Certifying the spin gap of an acyclic C₁₀H₁₂ hydrocarbon in the Hubbard model

The molecule is C₁₀H₁₂, with the SMILES C=CC=CC(=C)C=CC=C. Its 10 carbons, numbered in that order, have one π orbital each, and the nine bonds are 1–2–3–4–5–6, 7–8–9–10 and 5–7. The Hamiltonian is H = −t Σ hᵢⱼ + U Σ nᵢ↑nᵢ↓, where hᵢⱼ = Σσ (c†ᵢσ cⱼσ + h.c.) hops along a bond. Here t = 1 and U = 1, so energies are in units of t.

For 10 π electrons in this finite lattice model, E(S) is the lowest energy with total spin S. Which spin lies lowest, and by how much?

Bounds are rounded outwards (lower ones down, upper ones up). Gaps and percentages come from the rounded numbers.

The Hückel levels are ±2.029, ±1.618, ±1.321, ±0.618 and ±0.373, so 10 free electrons close a shell below a gap of 0.746. Atom by atom, the frontier orbitals are (0.36, 0.13, −0.31, −0.25, 0.22, 0.58, −0.25, −0.31, 0.13, 0.36) at −0.373 and (0.36, −0.13, −0.31, 0.25, 0.22, −0.58, 0.25, −0.31, −0.13, 0.36) at 0.373. Atoms 1, 3, 5, 8 and 10 form one sublattice, against five in the other, so Lieb's theorem gives S = 0, but not the size of the gap. The table has the first four of the six possible spins.

S | multiplets | free electrons | E(S) ≤ (Lanczos vector)
0 | 19,404 | −11.92 | −9.647
1 | 29,700 | −11.17 | −9.047
2 | 12,375 | −9.94 | −8.086
3 | 1,925 | −7.29 | −5.877

The trial states suggest Δ = E(1) − E(0) ≈ 0.600, but a positive lower bound on Δ needs a lower bound on E(1) above −9.647. We minimize ⟨H⟩ over moments for which ⟨A†B⟩ is a positive semidefinite matrix, and verify the dual solution in interval arithmetic. The sector enters as ⟨A†Z⟩ = 0 for Z = Σnᵢ − 10 and the total Sᶻ − S and S⁺, which annihilate a multiplet's top state. Moments are averaged over particle–hole conjugation and the symmetry (1↔10, 2↔9, 3↔8, 4↔7). Rung 0 draws A and B from 1, cᵢσ, nᵢ, nᵢ↑nᵢ↓, cᵢ↑cᵢ↓ and the spins Sᵢ, and each later rung adds a family, all together with adjoints, spin-rotated images and i ↔ j.

rung | added | moments | seconds | E(0) ≥ | E(1) ≥ | Δ ≥ | Δ ≤
0 | – | 119 and 208 | 0.1 | −11.919 | −11.172 | −1.525 | 2.872
1 | nᵢ↓cᵢ↑ on the 10 atoms | 152 and 279 | 0.1 | −9.784 | −9.269 | 0.378 | 0.737
2 | Sᶻᵢcⱼ↑ + S⁻ᵢcⱼ↓ on the 9 bonds | 256 and 504 | 0.4 | −9.705 | −9.155 | 0.492 | 0.658
3 | Sᶻᵢcₖ↑ + S⁻ᵢcₖ↓ on the 9 pairs i, k two bonds apart | 427 and 863 | 1.1 | −9.671 | −9.123 | 0.524 | 0.624
4 | nᵢcⱼ↑ on the 9 bonds | 632 and 1301 | 3.7 | −9.668 | −9.103 | 0.544 | 0.621
5 | c†ⱼ↓cᵢ↑cᵢ↓ on the 9 bonds | 891 and 1847 | 7.8 | −9.657 | −9.078 | 0.569 | 0.610
6 | c†c and cc on all 45 pairs (the D, Q and G conditions) | 1455 and 3429 | 34 | −9.654 | −9.060 | 0.587 | 0.607

Rung 1 is the first to prove Δ > 0, and the last bracket is 3.3% as wide as the expected gap. For the other spins, rung 1 without the condition on S⁺ gives E(S) ≥ −8.188 for all S ≥ 2. So the ground state is a singlet, and these bounds put every other spin at least 0.587 higher. The differences of each rung's two lower bounds, 0.515, 0.550, 0.548, 0.565, 0.579 and 0.594 from rung 1 on, are only estimates. At rung 5, a rotation-invariant mixture with only ⟨S²⟩ ≥ 2 has 891 moments and gives E(1) ≥ −9.655, a loss of 0.577. Keeping Sᶻ = 1 but dropping the condition on S⁺ gives −9.078, with no loss at these digits.

Some uncertified moments at rung 6, beside the symmetry-averaged trial states', are:

moment | S = 0, optimum | S = 0, trial | S = 1, optimum | S = 1, trial
⟨Sᶻ₁⟩ | 0.000 | 0.000 | 0.147 | 0.147
⟨Sᶻ₂⟩ | 0.000 | 0.000 | −0.003 | −0.005
⟨Sᶻ₃⟩ | 0.000 | 0.000 | 0.105 | 0.106
⟨Sᶻ₄⟩ | 0.000 | 0.000 | 0.050 | 0.049
⟨Sᶻ₅⟩ | 0.000 | 0.000 | 0.037 | 0.037
⟨Sᶻ₆⟩ | 0.000 | 0.000 | 0.365 | 0.369
⟨h₁₂⟩ | 1.706 | 1.710 | 1.517 | 1.525
⟨h₂₃⟩ | 0.941 | 0.937 | 1.116 | 1.113
⟨h₃₄⟩ | 1.569 | 1.574 | 1.256 | 1.260
⟨h₄₅⟩ | 0.863 | 0.858 | 1.111 | 1.113
⟨h₅₆⟩ | 1.524 | 1.531 | 0.953 | 0.947
electrons per orbital at −0.618 | 1.964 | 1.965 | 1.932 | 1.940
electrons per orbital at −0.373 | 1.941 | 1.946 | 1.036 | 1.030
electrons per orbital at 0.373 | 0.059 | 0.054 | 0.965 | 0.970
electrons per orbital at 0.618 | 0.036 | 0.035 | 0.068 | 0.060

For other values of U the first rungs give these lower bounds on Δ.

U | E(0) ≤ | E(1) ≤ | difference | rung 1 | rung 2 | rung 3 | rung 4 | rung 5
2 | −7.826 | −7.330 | 0.496 | −0.006 | 0.268 | 0.322 | 0.352 | 0.404
4 | −5.346 | −5.000 | 0.346 | −0.440 | −0.005 | 0.099 | 0.123 | 0.177
8 | −3.060 | −2.860 | 0.200 | −0.526 | −0.132 | 0.014 | 0.026 | 0.055
16 | −1.595 | −1.491 | 0.104 | −0.345 | −0.103 | 0.011 | 0.015 | 0.024